The vorticity at which a superconducting disc nucleates in a non-uniform field

The linearized Ginzburg–Landau operator H = (−i∇ − A)² − 16r² acts on the continuum disc r < 1, with ∂ψ/∂r = 0 at r = 1. The field is B = 6 − 16r², plus a line of 2/3 flux quanta at the centre, where ψ vanishes, so A_φ = (2/3)/r + 3r − 4r³. Which angular factor e^(imφ) has the lowest level E, and what is E?

Bounds are rounded outwards (lower ones down, upper ones up). Gaps come from the printed numbers.

The enclosed flux is Φ = 2/3 + 3r² − 4r⁴ quanta, and sector m has the potential (m − Φ)²/r² − 16r². Since −1/3 ≤ Φ ≤ 59/48, any m < −1 or m > 2 has a higher potential everywhere than the nearer of those two, and can't be lowest. Put x = r² and write the radial function as r^|m − 2/3| f(x). For f > 0 obeying the boundary conditions, a sector's lowest level lies within the range of Hf/f (Barta). When its numerator and denominator are expanded in x^j(1 − x)^(n − j), with n the larger degree, Hf/f is a weighted mean of the ratios of their coefficients. Numerical solutions suggest separating the sectors at −7.8.

m = 1: Hf = [−12x f″ − 16f′ − (6 + 13x + 72x² − 48x³)f]/3, with f′(1) = −(1/6)f(1).
  f = 3 + 5x + 2x² − 6x³ + 2x⁴, f′ = 5 + 4x − 18x² + 8x³,
  Hf/f = (−98 − 181x + 427x² − 622x³ + 162x⁴ + 502x⁵ − 432x⁶ + 96x⁷)/(9 + 15x + 6x² − 18x³ + 6x⁴).
The ratios are −98/9 ≈ −10.89, −867/78 ≈ −11.12, −2717/285 ≈ −9.53, −4632/552 ≈ −8.39, −5106/609 ≈ −8.38, −3247/384 ≈ −8.46, −1067/129 ≈ −8.27, −146/18 ≈ −8.11, all below −7.8.

m = −1: Hf = [−12x f″ − 32f′ + (30 − 61x − 72x² + 48x³)f]/3, with f′(1) = −(5/6)f(1).
  f = 8 + x − 3x², f′ = 1 − 6x,
  Hf/f = (208 − 194x − 727x² + 495x³ + 264x⁴ − 144x⁵)/(24 + 3x − 9x²).
The ratios are 208/24 ≈ 8.67, 846/123 ≈ 6.88, 577/243 ≈ 2.37, −770/231 ≈ −3.33, −663/105 ≈ −6.31, −98/18 ≈ −5.44, all above −7.8.

m = 0: Hf = [−12x f″ − 20f′ + (12 − 37x − 72x² + 48x³)f]/3, with f′(1) = −(1/3)f(1).
  f = 8 + 13x + 2x² − 7x³ − 4x⁴ + 3x⁵, f′ = 13 + 4x − 21x² − 16x³ + 15x⁴,
  Hf/f = (−164 − 268x − 109x² + 186x³ − 329x⁴ + 784x⁵ − 159x⁶ − 408x⁷ + 144x⁸)/(24 + 39x + 6x² − 21x³ − 12x⁴ + 9x⁵).
The ratios are −164/24 ≈ −6.83, −1580/231 ≈ −6.84, −6577/951 ≈ −6.92, −15280/2178 ≈ −7.02, −21894/3018 ≈ −7.25, −19416/2580 ≈ −7.53, −9776/1326 ≈ −7.37, −2602/375 ≈ −6.94, −323/45 ≈ −7.18, all above −7.8.

m = 2: Hf = [−12x f″ − 28f′ − (24 − 11x + 72x² − 48x³)f]/3, with f′(1) = −(2/3)f(1).
  f = 5 − 2x, f′ = −2,
  Hf/f = (−64 + 103x − 382x² + 384x³ − 96x⁴)/(15 − 6x).
The ratios are −64/15 ≈ −4.27, −153/54 ≈ −2.83, −457/72 ≈ −6.35, −327/42 ≈ −7.79, −55/9 ≈ −6.11, all above −7.8.

So the ground state has m = 1. Polynomials fitted to flatten Hf/f about the numerical energies, checked exactly, for it and for m = 0, which lies about 1.47 higher:
degree | E ≥ | E ≤ | m = 0 level ≥ | ≤ | E's gap/splitting | seconds
3 | −9.3 | −7.7 | −8.1 | −5.7 | 1.1 | 0.01
4 | −8.78 | −8.51 | −7.39 | −6.96 | 0.18 | 0.02
6 | −8.6522 | −8.6428 | −7.190 | −7.173 | 0.0064 | 0.02
8 | −8.64760 | −8.64736 | −7.18186 | −7.18147 | 1.6e-4 | 0.03
11 | −8.64748052 | −8.64748025 | −7.18166484 | −7.18166446 | 1.8e-7 | 0.05

The candidate sectors' lowest levels are about −2.855 (m = −1), −7.182 (m = 0), −8.647 (m = 1) and −5.946 (m = 2). The commutator bound H ≥ −B − 16r² would claim −6, which is false here: it omits a boundary term.

The lowest sector as B is scaled, with the flux line fixed:
factor | m | lower | upper
0.3 | 1 | −8.8085 | −8.8084
0.55 | 1 | −8.7963 | −8.7962
0.85 | 1 | −8.7154 | −8.7153
1 | 1 | −8.6475 | −8.6474
1.1 | 1 | −8.5921 | −8.5920